Moment hierarchy for the spin-1/2 Heisenberg model on the pendant-spin face-centred cubic lattice, J = (1, 1)

Spins 1/2 sit on the infinite face-centred cubic lattice with one extra site hanging from every site. Its 3D cell has two sites (A, B), and A(1,0,0) is A shifted by (1,0,0) cells. Each cell's seven bonds form two symmetry classes:
class 1, J₁ = 1: A–A(1,0,0), A–A(0,1,0), A–A(0,0,1), A–A(1,−1,0), A–A(1,0,1), A–A(0,1,1) (making a connected net)
class 2, J₂ = 1: A–B (to the pendant sites, making dimers)
H = Σ J Sᵢ·Sⱼ counts each bond once, with ħ = 1. Bound the ground-state energy per site, e.

Bounds and proved ranges are rounded outwards (lower ends down, upper ends up), and a tiny safety margin can shift even round values. Gaps and percentages come from the printed numbers.

Let c₁, c₂ be the means of ⟨S·S⟩ over each class. Then e = 3c₁ + 0.5 c₂. Squares give a first bound. Their four-spin terms cancel by S×S = iS, and an unbonded pair is given its extreme S·S.
Let S be A's spin, and L₁ the sum over A(1,0,0), A(−1,0,0), A(0,1,0), A(0,−1,0), A(0,0,1), A(0,0,−1), A(1,−1,0), A(−1,1,0), A(1,0,1), A(−1,0,−1), A(0,1,1), A(0,−1,−1) and L₂ the spin of B. For U = −3S − 0.2 L₁ − 0.4 L₂ + iS×(0.4 L₁ + L₂) and V = 1.5 + S·(0.4 L₁ + L₂),
  0 ≤ U†·U + V² = 9 + 4.48 S·L₁ + 9.6 S·L₂ + 0.16 L₁² + 0.76 L₁·L₂ + 0.91 L₂².
On average S·L₁ = 12c₁, S·L₂ = c₂, L₁² ≤ 30 + 48c₁, L₁·L₂ ≤ 3 and L₂² = 0.75, so 61.44 c₁ + 9.6 c₂ ≥ −16.7625.
Multiplying by 0.04883 gives e ≥ −0.81852 + R, with the remainder R = −0.00012 c₁ + 0.03124 c₂ (rounded away from zero). Since c₁ ≤ 1/4 and c₂ ≥ −3/4, R ≥ −0.02346. So e ≥ −0.8420.

Any state bounds e from above. These repeat a unit along the given cell vectors, perhaps with commuting or disjoint gates on top, so that interval arithmetic can evaluate them on the infinite lattice.
optimized unit | repeated by | e ≤
four unentangled spins | (1,0,0) (1,−1,1) (0,1,1) | −0.375 + 10⁻⁶
four spins with 14 commuting gates exp(−iθSᶻSᶻ), one a bond, in local axes | (1,0,0) (1,−1,1) (0,1,1) | −0.5035
one 16-site cluster | (2,0,2) (1,−1,−1) (0,2,0) | −0.4769
one 16-site cluster joined by two 4-site gates | (2,0,0) (1,0,2) (1,−2,0) | −0.4944

The matrix ⟨P†Q⟩ over any list of operators is positive semidefinite in every state. A ground state averaged over symmetries keeps its energy, so entries can be equated under translations and 48 point operations, and many vanish or coincide by spin symmetries and time reversal. Optimizing over the remaining entries, or moments, is a semidefinite program, whose dual certificate is verified in interval arithmetic. Lists are centred on A and B, with 1 included, and reach is the sum of an operator's sites' distances from the centre, in bonds. For example, with A, A(1,0,0), B as sites 0 to 2, the matrix's real part, summed over components, includes
P \ Q | S₀ | S₁ | S₂ | iS₀×S₁ | iS₀×S₂
S₀ | 3/4 | c₁ | c₂ | −c₁ | −c₂
S₁ | c₁ | 3/4 | ⟨S₁·S₂⟩ | c₁ | 0
S₂ | c₂ | ⟨S₁·S₂⟩ | 3/4 | 0 | c₂
iS₀×S₁ | −c₁ | c₁ | 0 | 3/8 − (1/2)c₁ | (1/2)⟨S₁·S₂⟩
iS₀×S₂ | −c₂ | 0 | c₂ | (1/2)⟨S₁·S₂⟩ | 3/8 − (1/2)c₂

rung | operators added (how many at each centre) | moments | e ≥ | relative gap to −0.5035 | uncertified c₁, c₂ | seconds
1 | Sᵢ to reach 1 (14+2) | 6 | −1.1251 | 123% | −0.25, −0.75 | <0.1
2 | Sᵢ to reach 2 (68+14) | 28 | −1.1251 | 123% | −0.25, −0.75 | <0.1
3 | Sᵢ·Sⱼ on bonds to reach 3 (133+13) | 103 | −0.8362 | 66% | −0.18, −0.58 | 0.2
4 | Sᵢ×Sⱼ on bonds to reach 2 (37+1) | 124 | −0.6193 | 23% | −0.13, −0.47 | 0.3
5 | rank-2 SᵢSⱼ on bonds to reach 3 (133+13) | 244 | −0.6193 | 23% | −0.13, −0.47 | 0.5
6 | products of spins two steps apart to reach 2 (324+36) | 793 | −0.6003 | 19% | −0.12, −0.50 | 2
7 | Sᵢ to reach 3 (202+68) | 840 | −0.5814 | 15% | −0.11, −0.50 | 3
Rank 2 is the symmetric traceless part of the tensor product, and pairs two steps apart get all three products. Three-spin products live on connected triples, as Sᵢ(Sⱼ·Sₖ) and Sᵢ·(Sⱼ×Sₖ).

Starting from rung 6's −0.6003, each group of operators is either dropped or extended by one shell, and the extensions' gains were used to choose rung 7:
operators | e ≥ if dropped | next reach (how many) | moments | e ≥ if extended
Sᵢ | −0.6005 | 3 (202+68) | 840 | −0.5814
Sᵢ·Sⱼ on bonds | −0.6003 | 4 (229+37) | 964 | −0.6003
Sᵢ×Sⱼ on bonds | −0.6004 | 3 (133+13) | 793 | −0.5851
rank-2 SᵢSⱼ on bonds | −0.6003 | 4 (229+37) | 1291 | −0.6003
products of spins two steps apart | −0.6193 | not run | – | –
three-spin products | absent | 2 (312+0) | 793 | −0.6003
Dropping products of spins two steps apart costs most, 0.019 or 20% of that rung's gap. Of the extensions that were run, that of Sᵢ gains most, 0.0189 or 20% of that rung's gap. Adding Sᵢ·Sⱼ on bonds gained 0.2889 at first, but none of that is lost by dropping them now.

Rung 7 raises the −0.8420 worked out above to −0.5814, with a separate certificate that isn't printed. So −0.5814 ≤ e ≤ −0.5035, which is 0.1285 to 0.2064 below the unentangled state's −0.375. Minimizing and maximizing a mean under rung 6 and e ≤ −0.5035 bounds it too.
symmetry-averaged mean | rung 7, uncertified | best trial state | proved range
c₁ | −0.111 | −0.095 | −0.141 to −0.048
c₂ | −0.498 | −0.437 | −0.714 to −0.165
S·S on A–A(1,1,1) (2 steps) | 0.102 | not run | −0.118 to 0.247
S·S on A–B(1,0,0) (2 steps) | 0.089 | not run | −0.032 to 0.115
S·S on A–B(1,1,1) (3 steps) | −0.114 | not run | ≥ −0.395
S·S on A–B(1,1,0) (3 steps) | −0.049 | not run | −0.205 to 0.177

At other values of J₂, rung 6 and a state with commuting gates, its repeating unit and angles chosen afresh for each row, give these bounds, beside the rung's uncertified means:
J₂ | e ≥ | e ≤ | relative gap | c₁ | c₂ | S·S on A–A(1,1,1)
0.25 | −0.4470 | −0.3694 | 21% | −0.14 | −0.28 | 0.13
0.5 | −0.4886 | −0.4073 | 20% | −0.13 | −0.38 | 0.14
0.75 | −0.5405 | −0.4521 | 20% | −0.12 | −0.45 | 0.13
1.25 | −0.6663 | −0.5613 | 19% | −0.11 | −0.55 | 0.12
1.5 | −0.7371 | −0.6255 | 18% | −0.10 | −0.58 | 0.11
2 | −0.8899 | −0.7715 | 15% | −0.09 | −0.63 | 0.10